Three proposed lower bounds for one electron and charges 1/2 and 1/2 at R = 2.2

In atomic units and in the continuum, h = −∇²/2 − 1/(2r₁) − 1/(2r₂), with the centres fixed 2.2 apart. E is its lowest level.
Test these claims.
(a) The first atom has at least −1/8, and by Newton's theorem its cloud feels at most (1/2)/2.2 from the other centre, so E ≥ −1/8 − (1/2)/2.2.
(b) Each centre binds the electron by at most its own 1s energy, so E ≥ −1/8 − 1/8.
(c) The 1s orbital of the first centre is that atom's exact ground state, so perturbing it to first order gives E ≥ −1/8 − (1/2)·(1 − 2.1·e^(−2.2))/2.2.

Final and intermediate bounds are rounded outwards (lower ones down, upper ones up) unless marked otherwise, with their coefficients and those of P rounded in the safe direction. The gap comes from the printed bounds.

1. A bound that holds. Put ξ = (r₁ + r₂)/2.2, η = (r₂ − r₁)/2.2, x = η² and ψ = (ξ + c)^σ·e^(−pξ)P(x), with σ = 2.2/(2p) − 1. Then hψ/ψ + 2p²/2.2² = (GP/P − f)/(2r₁r₂), where y = 1/(ξ + c),
f = σ[2pc + σ + 1 − 2(p(c² − 1) + cσ)y + (σ − 1)(c² − 1)y²] and GP = (1 − x)(p²P − 2P′ − 4xP″) + 4xP′.
By Barta's inequality, P > 0 and GP ≥ P·max f prove that h is at least −2p²/R², with R the distance between the centres. P comes from the power series, and a polynomial is nonnegative on [0, 1] if its coefficients' running sums are.
At p = 0.928, σ = 2.2/1.856 − 1 ≈ 0.18534, and c = 0.92 gives f ≤ 0.5362 − 0.0103y + 0.0232y² ≤ 0.5372 for 0 < y ≤ 1/1.92.
P = 1 + 0.16x has GP − 0.5372P = 0.003984 + 0.15065344x − 0.13778944x², with running sums 0.003984, 0.15463744, 0.016848.
So E ≥ −2·0.928²/2.2² ≥ −0.3559.

2. A trial state. Take e^(−0.86ξ)Y with Y = 1 + 0.2η². The volume element is (ξ² − η²)dξ dη. So for charges Z₁ and Z₂ and a decay rate w in ξ, ⟨h⟩ = 2⟨w²(ξ² − 1) + (1 − η²)Y′²/Y² − R(Z₁ + Z₂)ξ − R(Z₁ − Z₂)η⟩/(R²⟨ξ² − η²⟩), with separate averages over ξ and η. The weight e^(−1.72ξ) on ξ > 1 gives ⟨ξ⟩ = 68/43 and ⟨ξ²⟩ = 5249/1849. Also
Y² = 1 + 0.4η² + 0.04η⁴ and (1 − η²)Y′² = 0.16η² − 0.16η⁴.
The weight Y² has mean 428/375 on |η| < 1, and gives ⟨η²⟩ = 275/749 and ⟨(1 − η²)Y′²/Y²⟩ = 2/107. So
⟨h⟩ ≈ 2(0.86²·1.8388 + 0.018692 − 2.2·1.5814)/(2.2²(2.8388 − 0.36716)), and ⟨h⟩ ≤ −0.3511.

3. The claims.
(a) comes to about −0.3523, which the bounds here don't decide. The argument fails. Newton's theorem needs a spherical cloud, and the electron can move towards the other centre.
(b) comes to −0.25, and is false: the trial state lies at least 0.1011 below it. Each 1s energy uses the whole kinetic energy, and h has it only once.
(c) comes to −0.2994 (rounded down), and is false: the trial state lies at least 0.0517 below it. E is concave in the second charge, so its tangent is an upper bound.

Result: −0.3559 ≤ E ≤ −0.3511. The gap is 1.4% of the trial state's total binding, 0.3511.